Proving the ground-state spin of a seven-site cluster with 13 bonds as a site energy varies

The seven sites have one orbital each, and the 13 bonds are 1–2–…–7, 1–3, 1–5, 1–7, 2–4, 2–6, 3–6 and 4–7. The Hamiltonian is H = −t Σ hᵢⱼ + U Σ nᵢ↑nᵢ↓, where hᵢⱼ = Σσ (c†ᵢσ cⱼσ + h.c.) hops along a bond. Here t = −1 and U = 8, so energies are in units of |t|.

Let H(λ) be this Hamiltonian with the energy of sites 1, 4 and 6 raised by λ. E(S) is the finite model's lowest energy with five electrons and total spin S. Which spin is lowest at each point of 0.5 ≤ λ ≤ 6?

Lower bounds are rounded down (after a tiny safety margin that can shift even round values), intervals where the spin is proved are rounded inwards, and those that contain a crossing outwards. Percentages come from the printed intervals.

Values on a grid prove nothing in between, but each E is a minimum of functions linear in λ, and so is concave. It therefore lies above the chord through any two lower bounds, between their points, and below the straight line ⟨H(λ)⟩ of any one trial state, whose slope is that state's occupation of the shifted sites. The lower bounds below come from verified Cholesky factorizations (the numbers of multiplets are 490 for S = 1/2 and 224 for S = 3/2; 0.5 s in all), and the lines from the lowest state at each point, rounded upwards.

λ | E(1/2) ≥ | line above E(1/2) | E(3/2) ≥ | line above E(3/2) | other spins ≥
0.5 | −4.6360 | −5.6198 + 1.9678λ | −4.4688 | −5.4688 + 2.0003λ | −3.0001
1.2 | −3.3009 | −5.5181 + 1.8478λ | −3.2268 | −4.7278 + 1.2509λ | −1.9611
1.4 | −2.9347 | −5.4752 + 1.8147λ | −2.9786 | −4.7021 + 1.2312λ | −1.6708
2 | −2.0566 | −4.2711 + 1.1074λ | −2.2574 | −4.6037 + 1.1732λ | −0.8174
4 | −0.0313 | −3.7181 + 0.9218λ | −0.0948 | −4.0638 + 0.9923λ | 1.8567
4.8 | 0.6780 | −3.4103 + 0.8518λ | 0.6715 | −3.7609 + 0.9235λ | 2.8634
5 | 0.8466 | −3.3251 + 0.8344λ | 0.8544 | −3.6771 + 0.9064λ | 3.1103
6 | 1.6375 | −2.8461 + 0.7473λ | 1.7180 | −3.2068 + 0.8209λ | 4.3204

The lines above E(3/2) from λ = 2 and 4 meet at λ ≈ 2.9845, at a height of −1.1023. The nearest rival chord, under E(1/2), is at −1.0596 there and clears both ends too, so S = 3/2 on that whole interval. Between λ = 5 and 4.8, the chord under E(3/2) minus the line −3.3251 + 0.8344λ above E(1/2) goes from 0.0075 to −0.00852, which gives S = 1/2 from 5 down to 4.907. Between λ = 4.8 and 5, the chord under E(1/2) minus the line −3.7609 + 0.9235λ above E(3/2) goes from 0.0061 to −0.0100, which gives S = 3/2 from 4.8 up to 4.875. The points were chosen one at a time, each near the middle of a long stretch that was still open. Using every interval's chords and the lines from its two ends, they decide this much:

point added | proved | share of the range left open
0.5 and 6 | S = 1/2 on (0.5, 0.69) and (5.79, 6) | 93%
4 | S = 1/2 on (0.5, 0.73) and (5.5, 6); S = 3/2 on (3.81, 4.4) | 76%
2 | S = 1/2 on (0.5, 0.83) and (5.5, 6); S = 3/2 on (1.64, 4.4) | 35%
5 | S = 1/2 on (0.5, 0.83) and (4.94, 6); S = 3/2 on (1.64, 4.7) | 19%
1.2 | S = 1/2 on (0.5, 1.31) and (4.94, 6); S = 3/2 on (1.45, 4.7) | 6.9%
4.8 | S = 1/2 on (0.5, 1.31) and (4.91, 6); S = 3/2 on (1.45, 4.87) | 3.3%
1.4 | S = 1/2 on (0.5, 1.323) and (4.907, 6); S = 3/2 on (1.328, 4.875) | 0.67%

The doublet and the quartet cross somewhere in 1.323 ≤ λ ≤ 1.328. At λ = 1.4 their lines' slopes are 1.8147 and 1.2312, so raising λ favours the quartet. The quartet and the doublet cross somewhere in 4.875 ≤ λ ≤ 4.907. At λ = 4.8 their lines' slopes are 0.9235 and 0.8518, so raising λ favours the doublet.